Temple's bound for BeHeH₄⁹⁺ as a piece of the triangular lattice

Nuclei 1–6, of charges 4, 1, 1, 2, 1, 1, are fixed in the xy plane at (0,0), (2,0), (3,1), (4,2), (6,2) and (8,2), with x in units of 0.25 and y in units of 0.25√3. An electron in ℝ³, at distances r₁, …, r₆ from them, has H = −½Δ − 4/r₁ − 1/r₂ − 1/r₃ − 2/r₄ − 1/r₅ − 1/r₆ in atomic units. We enclose its ground energy E from a trial function's mean ⟨H⟩ and variance σ².

Bounds are rounded outwards (lower ones down, upper ones up), and gaps come from the printed numbers. Each basis's ⟨H⟩ and Eckart's numerator are rounded up, and ρ and Eckart's denominator down.

The point group is Cs, and no two sites are equivalent. The distances, which the sums use unrounded, are
site | to 1 | to 2 | to 3 | to 4 | to 5 | to 6 | others' charge/distance, summed | ⟨H⟩ in its 1s orbital
1 | 0 | 0.5 | 0.866 | 1.32 | 1.73 | 2.18 | 5.70 | −13.6
2 | 0.5 | 0 | 0.5 | 1 | 1.32 | 1.73 | 13.3 | −7.60
3 | 0.866 | 0.5 | 0 | 0.5 | 0.866 | 1.32 | 12.5 | −7.69
4 | 1.32 | 1 | 0.5 | 0 | 0.5 | 1 | 9.02 | −9.78
5 | 1.73 | 1.32 | 0.866 | 0.5 | 0 | 0.5 | 10.2 | −6.71
6 | 2.18 | 1.73 | 1.32 | 1 | 0.5 | 0 | 7.17 | −5.78

The ground state has no node, so the group leaves it unchanged, and all trial functions below are invariant too. If ρ is at most the next level of that symmetry, then ⟨(H−E)(H−ρ)⟩ ≥ 0, so E ≥ ⟨H⟩ − σ²/(ρ − ⟨H⟩) once ⟨H⟩ < ρ. Birman–Schwinger with N Sturmian shells on each of the 6 sites and a bounded tail certifies these floors under the first three such levels:
N | lowest | second | third | time
2 | −18.6 | −12.7 | −10.4 | 40 ms
4 | −15.2 | −10.9 | −8.01 | 50 ms
6 | −14.4 | −10.7 | −7.60 | 0.1 s
8 | −14.2 | −10.6 | −7.49 | 0.7 s
10 | −14.03 | −10.53 | −7.448 | 2.8 s
So take ρ = −10.6.

As a first trial function u, add up
3e^(−2r₁²) + 10e^(−15r₁²);
e^(−2r₂²) + 2e^(−15r₂²);
e^(−2r₃²) + e^(−15r₃²).
With T = −½Δ and V = T − H, normalized u has ⟨T⟩ = 5.91, ⟨V⟩ = 19.28, ‖Tu‖² = 131.1, 2⟨Tu,Vu⟩ = 415.8 and ⟨V²⟩ = 527.5. So ⟨H⟩ is in [−13.37, −13.36] and σ² = ‖Hu‖² − ⟨H⟩² ≈ 131.1 − 415.8 + 527.5 − 178.6, from unrounded integrals, is at most 64.2, which gives E ≥ −13.37 − 64.2/2.76 ≥ −36.7.

Now give each site Gaussians with exponents 0.4×2.5ʲ, j = 0–31 for s, 1–10 for p, 1–6 for d and 2–4 for f, and keep their combinations of that symmetry; the interval integrals take 31 s. Temple uses the Ritz vector, and Lehmann's bound is Temple's maximized over the basis, which grows in j or in angular momentum, whichever gives the smaller σ². The split is the percentage of σ² within 0.03 of a site, from 0.03 to 0.3, and beyond 0.3 (uncertified).
basis | size | ⟨H⟩ | σ² ≤ | split | Temple | Lehmann | its gap/(−E)
s, j≤3 | 24 | −13.23 | 60.7 | 39/53/8 | −36.4 | −24.3 | 80%
s, j≤6 | 42 | −13.84 | 44.1 | 86/13/1 | −27.5 | −19.3 | 39%
s, j≤10 | 66 | −13.86 | 9.49 | 90/6/4 | −16.8 | −15.7 | 13%
s, j≤15 | 96 | −13.860 | 1.84 | 49/28/23 | −14.43 | −14.39 | 3.8%
sp, j≤15 | 216 | −13.910 | 0.916 | 96/2/2 | −14.19 | −14.14 | 1.7%
sp, j≤20 | 246 | −13.9102 | 0.122 | 74/13/13 | −13.948 | −13.946 | 0.26%
sp, j≤25 | 276 | −13.9102 | 0.0406 | 23/38/39 | −13.923 | −13.922 | 0.085%
spd, j≤25 | 384 | −13.91083 | 0.0108 | 85/6/9 | −13.9141 | −13.9140 | 0.023%
spd, j≤31 | 420 | −13.910830 | 0.00220 | 28/28/44 | −13.91150 | −13.91143 | 0.0043%
spdf, j≤31 | 492 | −13.910844 | 0.00116 | 54/17/29 | −13.91120 | −13.91118 | 0.0024%
In the last row Temple's bound is 0.00116/3.31 ≈ 0.00035 under ⟨H⟩, and beats the Sturmian floor −14.03.

Raising the top exponent from 372529 to 3.6×10⁷ divides σ² by 7.5 and lifts Temple's bound by 0.24, while the unrounded ⟨H⟩ moves by 9×10⁻⁸. A missing cusp costs variance in proportion to (charge × ψ)² at the site. The best ψ has |ψ| = 4.3 at {1}, |ψ| = 1.1 at {2}, |ψ| = 0.49 at {3}, |ψ| = 0.22 at {4}, |ψ| = 0.058 at {5} and |ψ| = 0.010 at {6}, which, counting every site, predicts shares of 99%, <1%, <1%, <1%, <1% and <1%; within 0.03 of the sites, the row sp, j≤15 has 99%, <1%, <1%, <1%, <1% and <1%. In the row s, j≤6, Lehmann's vector cuts Temple's error, measured from −13.910844, 2.5-fold although only 38% of it is the wanted state; 61% is the last row's second Ritz state, at −10.5.

Leaving out some of the 492 functions moves the two unrounded bounds as follows:
left out | ⟨H⟩ rises by | Lehmann falls by
j>10 | 8.4×10⁻⁵ | 1.2
exponents up to 1 | 0.00054 | 0.0025
p | 0.0011 | 0.028
d | 0.00034 | 0.0054
f | 1.5×10⁻⁵ | 0.00025
those on {1} | 0.63 | 1.3
those on {2} | 0.0040 | 0.18
those on {3} | 0.00073 | 0.012
those on {4} | 0.00045 | 0.0015
those on {5} | 1.0×10⁻⁵ | 0.00027
those on {6} | 3.9×10⁻⁷ | 1.7×10⁻⁵

With ρ = −12.7 from N = 2, Temple's last gap would be 0.00096 in place of 0.00035. Lehmann's method with two levels under ρ = −7.45 gives E ≥ −13.91102. Its floor for the second level of this symmetry, with the second Ritz value, puts that level in [−10.493137, −10.493041], which is [3.41770, 3.41798] above E. By Eckart's inequality, at most (⟨H⟩ − E)/(ρ − E) ≤ 0.00018/3.31 ≤ 5.5×10⁻⁵ of the last Ritz vector's squared norm lies outside the true state. Altogether −13.91102 ≤ E ≤ −13.910844.